A wire with seven sharp bends

A hard-walled strip of width 1 has mitred corners. Its centre line comes from infinity, turns 120° left at A, runs 2.5, turns 135° right at B, runs 2.5, turns 45° left at C, runs 3, turns 60° left at D, runs 2, turns 90° right at E, runs 2, turns 60° left at F, runs 3, turns 75° left at G, and goes on for ever. Bound the eigenvalues λₙ of −∇² below the continuum's edge π².

Bounds are rounded outwards (lower ones down, upper ones up), and the sector's radius is rounded down. Gaps and binding energies come from the printed numbers.

A 45° sector of radius 2.613 fits into the outer corner at B, out to the inner corner. The first zero of J₄ is below 7.589, so λ₁ ≤ (7.589/2.613)² ≤ 8.436, which is already below the edge.

Let the two leads start 1/4 beyond the first and last inner corners. Cut each lead off. A hard wall at the cut raises the levels. A Robin wall with the coefficient κ = √(t − ε), where t is that lead's threshold, can only lower any level that lies below the energy ε. With ε at the edge, finite elements (Lehmann–Goerisch from below, Ritz from above) bracket the count:

lead kept, in widths | Robin levels ≥ | hard levels ≤ | count | time
0 | 6.783, 7.825, 9.063, 9.184, 9.895 | 6.897, 8.876, 9.079, 9.855, 10.11 | 4 | 0.5 s
1/2 | 6.839, 8.084, 9.073, 9.345, 9.895 | 6.862, 8.351, 9.078, 9.774, 9.975 | 4 | 0.6 s
3/2 | 6.849, 8.188, 9.075, 9.459, 9.895 | 6.853, 8.216, 9.078, 9.584, 9.915 | 4 | 0.6 s

Putting ε at each level gives the lower bounds below, and trial tails that decay at the rate κ give the upper ones. Binding is the edge minus the upper bound.

n | κ | lower | upper | binding/edge | gap/binding
1 | 1.736 | 6.8503 | 6.8519 | 30.6% | 0.053%
2 | 1.289 | 8.1948 | 8.2044 | 16.9% | 0.58%
3 | 0.8903 | 9.07646 | 9.07661 | 8.03% | 0.019%
4 | 0.5982 | 9.51131 | 9.51152 | 3.63% | 0.059%

So exactly four levels lie below the edge. By the same method, a lone bend has its lowest level in [9.8208, 9.8210] at 45°, [9.7195, 9.7199] at 60°, [9.5159, 9.5166] at 75°, [9.1690, 9.1702] at 90°, [7.9131, 7.9186] at 120° and [6.9769, 6.9784] at 135°. So by the upper bounds λ₁ binds 1.04 times as strongly as the sharpest bend alone. The table gives the trial probabilities (uncertified).

n | AB | BC | CD | DE | EF | FG | both ends
1 | 52.5% | 42.0% | 0.1% | <0.1% | <0.1% | <0.1% | 5.4%
2 | 40.0% | 11.0% | 0.1% | <0.1% | <0.1% | <0.1% | 48.9%
3 | <0.1% | <0.1% | 4.7% | 44.6% | 44.9% | 5.5% | 0.3%
4 | <0.1% | <0.1% | 1.1% | 2.5% | 1.4% | 47.6% | 47.4%